Barta and Temple with polynomials for a linear-plus-quadratic potential in a ball

(a) A particle in the unit ball, with ψ = 0 on the boundary, has H = −∇² + V with V = 4r² − 4r (ħ²/2m = 1). E₀ is its lowest energy with angular momentum ℓ = 1. Enclose E₀.
(b) As in (a), with V = 4r² − 12r.

Bounds are rounded outwards (lower ones down, upper ones up), the second level without V is rounded down, and energy variances are rounded up. Gaps and percentages come from the rounded numbers as printed.

(a) Writing ψ = rYf(r), with Y a spherical harmonic, makes f a radial function in 5 dimensions, with ∇²f = f″ + 4f′/r and weight r⁴.

If f > 0 inside, Barta's inequality gives E₀ ≥ inf U, where U = Hf/f.

For f = (1 − r)(1 − r/2) = 1 − 3r/2 + r²/2, Hf = 6/r − 5 − 4r + 10r² − 8r³ + 2r⁴, and
  r(2 − r)(1 − r)(U − 50/3) = 12 − 130r/3 + 42r² + 10r³/3 − 16r⁴ + 4r⁵ = (r − 2/3)²[4r(r − 4/3)² + (2063/96 − 178r/9)] + (7225/864)(r − 46/85)² ≥ 0
so E₀ ≥ 50/3 > 16.666.

For f = (1 − r)(1 − r²/2) = 1 − r − r²/2 + r³/2, Hf = 4/r + 5 − 13r + 8r² − 2r³ − 4r⁴ + 2r⁵, and
  r(2 − r²)(U − 18) = 8 − 18r − 8r² + 26r³ + 4r⁴ − 4r⁵ = (r − 3/5)²[r(1 − r)(24/5 + 4r) + 542r/25 + 10457/500] + (63/20)(r − 29/75)² ≥ 0
so E₀ ≥ 18.

Without V the second level of this sector is j² > 59, with j the second zero of the Bessel function of order 3/2. As
  V + 1 = 1 − 4r + 4r² = 4(r − 1/2)² ≥ 0
H's second level is E₁ ≥ 59 − 1 = 58 = ρ. If E₁ ≥ ρ, then (H − E₀)(H − ρ) ≥ 0, so a state of mean energy η < ρ and variance σ² gives Temple's bounds η − σ²/(ρ − η) ≤ E₀ ≤ η.

For f = 1 − 7r²/3 + 4r³/3, (H − 19)f = 13/3 − 28r + 145r²/3 − 16r³ − 44r⁴/3 + 16r⁵/3. Averaging over the normalized measure, ⟨rⁿ⟩ = 5/(n + 5). Then
  ‖f‖² = ⟨1 − 14r²/3 + 8r³/3 + 49r⁴/9 − 56r⁵/9 + 16r⁶/9⟩ = 1 − 10/3 + 5/3 + 245/81 − 28/9 + 80/99 = 49/891
  (f, (H − 19)f) = ⟨13/3 − 28r + 344r²/9 + 496r³/9 − 1483r⁴/9 + 964r⁵/9 + 116r⁶/9 − 32r⁷ + 64r⁸/9⟩ = 13/3 − 70/3 + 1720/63 + 310/9 − 7415/81 + 482/9 + 580/99 − 40/3 + 320/117 = 1514/81081
  ‖(H − 19)f‖² = ⟨169/9 − 728r/3 + 10826r²/9 − 8536r³/3 + 3105r⁴ − 6112r⁵/9 − 13144r⁶/9 + 8864r⁷/9 + 400r⁸/9 − 1408r⁹/9 + 256r¹⁰/9⟩ = 169/9 − 1820/9 + 54130/63 − 5335/3 + 1725 − 3056/9 − 65720/99 + 11080/27 + 2000/117 − 3520/63 + 256/27 = 415/3861
so η = 19 + (1514/81081)/(49/891) = 86235/4459 and σ² = (415/3861)/(49/891) − (1514/4459)² < 1.84. Thus E₀ ≥ 86235/4459 − 1.84/(58 − 86235/4459) > 19.291.

So 19.291 ≤ E₀ ≤ 19.340, a gap of 0.24% of the kinetic energy (20.2). Numerically (uncertified) E₀ ≈ 19.3221. On the same scale the lower bounds 16.666, 18.000 and 19.291 miss it by 13%, 6.5% and 0.15%, and the upper by 0.089%.

(b) For f = (1 − r)(1 − r/2) = 1 − 3r/2 + r²/2, Hf = 6/r − 5 − 12r + 22r² − 12r³ + 2r⁴, and
  r(2 − r)(1 − r)(U − 529/45) = 12 − 1508r/45 + 169r²/15 + 1451r³/45 − 24r⁴ + 4r⁵ = (r − 2/3)²[4r(r − 7/3)² + (27 − 81r/5)] + 4r/405 ≥ 0
so E₀ ≥ 529/45 > 11.75.

For f = (1 − r)(1 + r − 5r²/4) = 1 − 9r²/4 + 5r³/4, Hf = 45/2 − 69r/2 + 4r² + 27r³ − 24r⁴ + 5r⁵, and
  (4 + 4r − 5r²)(U − 41/3) = 106/3 − 308r/3 + 109r²/3 + 76r³ − 20r⁴ = (r − 1/2)²[r(56 − 20r) + 109/4] + (841/12)(r − 37/58)² ≥ 0
so E₀ ≥ 41/3 > 13.66.

As
  V + 8 = 8 − 12r + 4r² = (1 − r)(8 − 4r) ≥ 0
H's second level is E₁ ≥ 59 − 8 = 51 = ρ.

For f = 1 − 4r/3 + r²/3, (H − 15)f = 16/(3r) − 55/3 + 8r + 15r² − 28r³/3 + 4r⁴/3. Averaging over the normalized measure, ⟨rⁿ⟩ = 5/(n + 5). Then
  ‖f‖² = ⟨1 − 8r/3 + 22r²/9 − 8r³/9 + r⁴/9⟩ = 1 − 20/9 + 110/63 − 5/9 + 5/81 = 17/567
  (f, (H − 15)f) = ⟨16/(3r) − 229/9 + 308r/9 − 16r²/9 − 80r³/3 + 169r⁴/9 − 44r⁵/9 + 4r⁶/9⟩ = 20/3 − 229/9 + 770/27 − 80/63 − 50/3 + 845/81 − 22/9 + 20/99 = −38/6237
  ‖(H − 15)f‖² = ⟨256/(9r²) − 1760/(9r) + 3793/9 − 400r/3 − 5270r²/9 + 5368r³/9 + 241r⁴/9 − 776r⁵/3 + 1144r⁶/9 − 224r⁷/9 + 16r⁸/9⟩ = 1280/27 − 2200/9 + 3793/9 − 1000/9 − 26350/63 + 3355/9 + 1205/81 − 388/3 + 520/9 − 280/27 + 80/117 = 10721/7371
so η = 15 + (−38/6237)/(17/567) = 2767/187 and σ² = (10721/7371)/(17/567) − (38/187)² < 48.5. Thus E₀ ≥ 2767/187 − 48.5/(51 − 2767/187) > 13.45.

So 13.66 ≤ E₀ ≤ 14.80, a gap of 5.6% of the kinetic energy (20.2). Numerically (uncertified) E₀ ≈ 14.556. On the same scale the lower bounds 11.75, 13.66 and 13.45 miss it by 14%, 4.4% and 5.5%, and the upper by 1.2%.